One electron on the bare nuclei of CH₄O₃S (SMILES CS(=O)(=O)O)

The 9 nuclei of CH₄O₃S are fixed by this idealized Z-matrix, in bohr and degrees:
C1
S2 C1 3.35
O3 S2 2.75 C1 110
O4 S2 2.75 C1 110 O3 −135
O5 S2 3.05 C1 98 O3 110
H6 C1 2.05 S2 108 O3 70
H7 C1 2.05 S2 109 O3 −170
H8 C1 2.05 S2 109 O3 −50
H9 O5 1.85 S2 108 C1 −125
One nonrelativistic electron in ℝ³ has H = −½Δ − Σ Zᵢ/rᵢ in atomic units. We enclose the deepest levels of this ion, CH₄O₃S⁴⁹⁺.

Bounds are rounded outwards (lower ones down, upper ones up). Percentages come from the printed numbers.

Near a nucleus Z, the other 8 attract by Φ + U₁ + U₂ + …, where the multipole Uₗ has the angular mean square (Mₗrˡ)²/(2l+1), so M₁ is the field. Its 1s level should be near e = −Z²/2 − Φ. Distances are shown rounded, but all sums use them unrounded.
S2: Φ = 6/3.35 + 2×8/2.75 + 8/3.05 + 1/4.44 + 2×1/4.46 + 1/4.03 ≈ 11.154, so e ≈ −139.154. The fields, 1.1 from O3, 1.1 from O4, 0.86 from O5, 0.53 from C1 and 4 more, combine to M₁ = 0.249; M₂ = 0.281 and M₃ = 0.319.

Cutting space into disjoint balls and their exterior, with Neumann conditions, lowers every level. For a nucleus alone in a ball of radius d, the slopes of hydrogen's regular s and p solutions at Zd give floors, in units of Z²: S (d = 0.8) has its first two levels above −0.501×256 and −0.129×256; O (d = 0.6) has no level under −0.509×64; C (d = 0.7) has no level under −0.522×36; H (d = 0.5) has no level under −3.056. In S2's ball the others attract by at most Σ Z/(distance − 0.8) ≈ 6/2.55 + 2×8/1.95 + 8/2.25 + 1/3.64 + 2×1/3.66 + 1/3.23, which rounds up to 15.3. The exterior's potential is harmonic, so it is lowest on some ball's surface. For each ball, here are that attraction, the floors under its first two levels, and the floor under the potential on its surface.
ball | others | first | second | surface
C1 | 14.1 | −32.9 | – | −22.7
S2 | 15.3 | −143.6 | −48.4 | −35.3
O3 | 13.6 | −46.2 | – | −27.0
O4 | 13.5 | −46.1 | – | −26.9
O5 | 13.3 | −45.9 | – | −26.7
H9 (the worst H) | 15.5 | −18.6 | – | −17.5
So at most one level lies under ρ = −48.4, set by S2's second level, and the ground energy is at least −143.6, against −1250 for the united atom. The balls tried give no ρ a full hartree above the 1s levels of C and O, so those aren't enclosed.

With that count, Temple's lower bound lies about σ²/(−48.4 − e) under the energy of a trial function with variance σ². A plain 1s has σ² ≈ M₁²/Z² + 9M₂²/2Z⁴ + 45M₃²/Z⁶. The factor 1 + Σ Uₗ(1/(lZ²) + r/((l+1)Z)), over l ≤ L, cancels those multipoles and gains about 9M₁²/4Z⁴ + 15M₂²/2Z⁶ + 525M₃²/8Z⁸.
S2: σ² ≈ 0.249²/256 + 0.281²/14564 + 0.319²/372827 ≈ 0.00025, and with every remainder bounded it is at most 0.00025, costing 0.00025/90.8 = 2.8×10⁻⁶. Polarizing gains 2.1×10⁻⁶ + 3.5×10⁻⁸ + 1.6×10⁻⁹, and leaves σ² ≤ 5.7×10⁻⁶, 2.8×10⁻⁷, 1.1×10⁻⁹ for L = 1, 2, 3.

Temple's and Ritz's bounds take 80 ms of interval arithmetic. The table has the level's enclosure without polarization, its widths before rounding as L grows, and the best enclosure.
level | near | L=0 | widths at L=1, 2, 3 | best | width/Φ
1 | S2 | [−139.1543900, −139.1543871] | 6×10⁻⁸, 3×10⁻⁹, 2×10⁻¹¹ | [−139.154389335, −139.154389334] | 9×10⁻⁹%

To more digits S2's e is in [−139.1543872, −139.1543871], so level 1 lies between 2.13×10⁻⁶ and 2.24×10⁻⁶ below it. The balls' −143.6 was 3.2% too low.